Is there a gap in a qutrit chain with the moves 01 ↔ 10 and 02 ↔ 11?

Each site of an infinite chain has the states |0⟩, |1⟩, |2⟩, and H = Σhᵢ, where hᵢ acts on 2 consecutive sites as P₁ + 2P₂ + P₃, with orthogonal projectors on
P₁: 2|01⟩ − |10⟩
P₂: |02⟩ − 2|11⟩
P₃: the span of |12⟩, |21⟩
Bound Δ, the infimum of the positive spectrum over all finite defects and domain walls between zero-energy states.

All bounds are rounded outwards (lower ones down, upper ones up). The percentage width comes from the printed bounds.

The moves conserve the count N(1) + 2N(2). Up to period 3, the repeating patterns on which no term acts are 0 and 2.

Upper bounds. H maps a finite defect in such patterns only to other shapes and positions of it, and any positive level among these is at least Δ (z is the Bloch phase per step, tried at ±1). A search of hundreds of defects for low levels gave these examples:
- …222 0 222… and …222 11 222… form a closed class, which stays in place. On it 5H = [[2,−4], [−4,18]]. Here the lowest level is (10 − 4√5)/5 ≤ 0.2112.
- …000 1 000… only hops, in steps of 1. On it 5H = 5 − 2z − 2z⁻¹. At z = 1 this is 1/5.
- …222 00 222… belongs to a closed class of 9 shapes, which stays in place. Here the lowest level is at most 0.1965.
- …000 2 000… reaches more than 1000 shapes. Keeping 3, 10, 40, 200, 1000 of them, always adding the narrowest neighbour (widths up to 3, 10, 40, 200, 1000), and minimizing ⟨H²⟩/⟨H⟩, which ignores zero modes, gives Δ ≤ 0.140, 0.0916, 0.0915, 0.0915, 0.0915, the last at z = 1.

On 3 sites, h₁+h₂ splits the strings on which it acts into connected classes:
001 010 100: [[4,−2,0], [−2,5,−2], [0,−2,1]]/5, eigenvalues 0, 3/5, 7/5
002 011 020 101 110: [[2,−4,0,0,0], [−4,12,0,−2,0], [0,0,2,0,−4], [0,−2,0,5,−2], [0,0,−4,−2,9]]/5, characteristic polynomial x(625x⁴ − 3750x³ + 7025x² − 4100x + 356), eigenvalues 0, 0.105, 0.874, 2.25, 2.77
012 021 102 111: [[9,0,−2,0], [0,7,0,−4], [−2,0,3,−4], [0,−4,−4,16]]/5, characteristic polynomial 25x⁴ − 175x³ + 379x² − 285x + 48, eigenvalues 0.233, 1.17, 1.90, 3.69
022 112 (and 1 more with this spectrum): [[2,−4], [−4,13]]/5, characteristic polynomial 5x² − 15x + 2, eigenvalues (15 − √185)/10, (15 + √185)/10
120 (and 2 more with this spectrum): 1
121 (and 1 more with this spectrum): 2
201 210: [[4,−2], [−2,6]]/5, characteristic polynomial 5x² − 10x + 4, eigenvalues (5 − √5)/5, (5 + √5)/5

Lower bounds. Let εₘ be the least nonzero level of m consecutive terms with open ends. Terms more than 1 apart commute, so their products are ≥ 0, and ‖h‖ ≤ 2. Squaring the block and adding its translates, as Knabe did, then gives Δ ≥ (mεₘ − 2)/(m − 1), which no length below makes positive. More flexibly, a semidefinite program makes Σᵢⱼhᵢhⱼ/(m − |i − j|) − γΣhᵢ/m + Y⊗1 − 1⊗Y ≥ 0 on the block, where Y acts on the excited states of m − 1 terms, within each class of strings that they connect. Over all translates Y cancels and only distant products are missing, so H² ≥ γH and Δ ≥ γ.
m | largest matrix | εₘ ≥ | in the class of | unknowns in Y | γ | seconds
2 | 5 | 0.1045 | 002 | 4 | fails (≈ −0.82) | 0.01
3 | 12 | 0.0952 | 0002 | 37 | fails (≈ −0.018) | 0.03
4 | 30 | 0.0923 | 00002 | 240 | 0.0629 | 0.2
5 | 76 | 0.0914 | 000002 | 1534 | 0.0820 | 1
6 | 196 | 0.0910 | 0000002 | – | not run | 0.2

What mattered at m = 5. Each version of that inequality is limited by a worst block state (uncertified), whose products at distance 0, 1, … add up to about the best γ, in units of its energy. With Y = 0 it has 16, 31, 28, 20, 5% of its energy on successive terms, whereas Y forces equal shares.
version | % of its energy in the leading parts of h | products by distance | γ
Y = 0 | P₁: 77, P₂: 23 | 1.228, −1.415, ≈0, ≈0, ≈0 | none
no products beyond distance 1 | P₃: 63, P₂: 37 | 1.365, −1.723 | none
full | P₁: 81, P₂: 19 | 1.1854, −1.1129, 0.0080, 0.0011, 0.0004 | 0.0820

So 0.0820 ≤ Δ ≤ 0.0915, a width of 10% of the upper bound.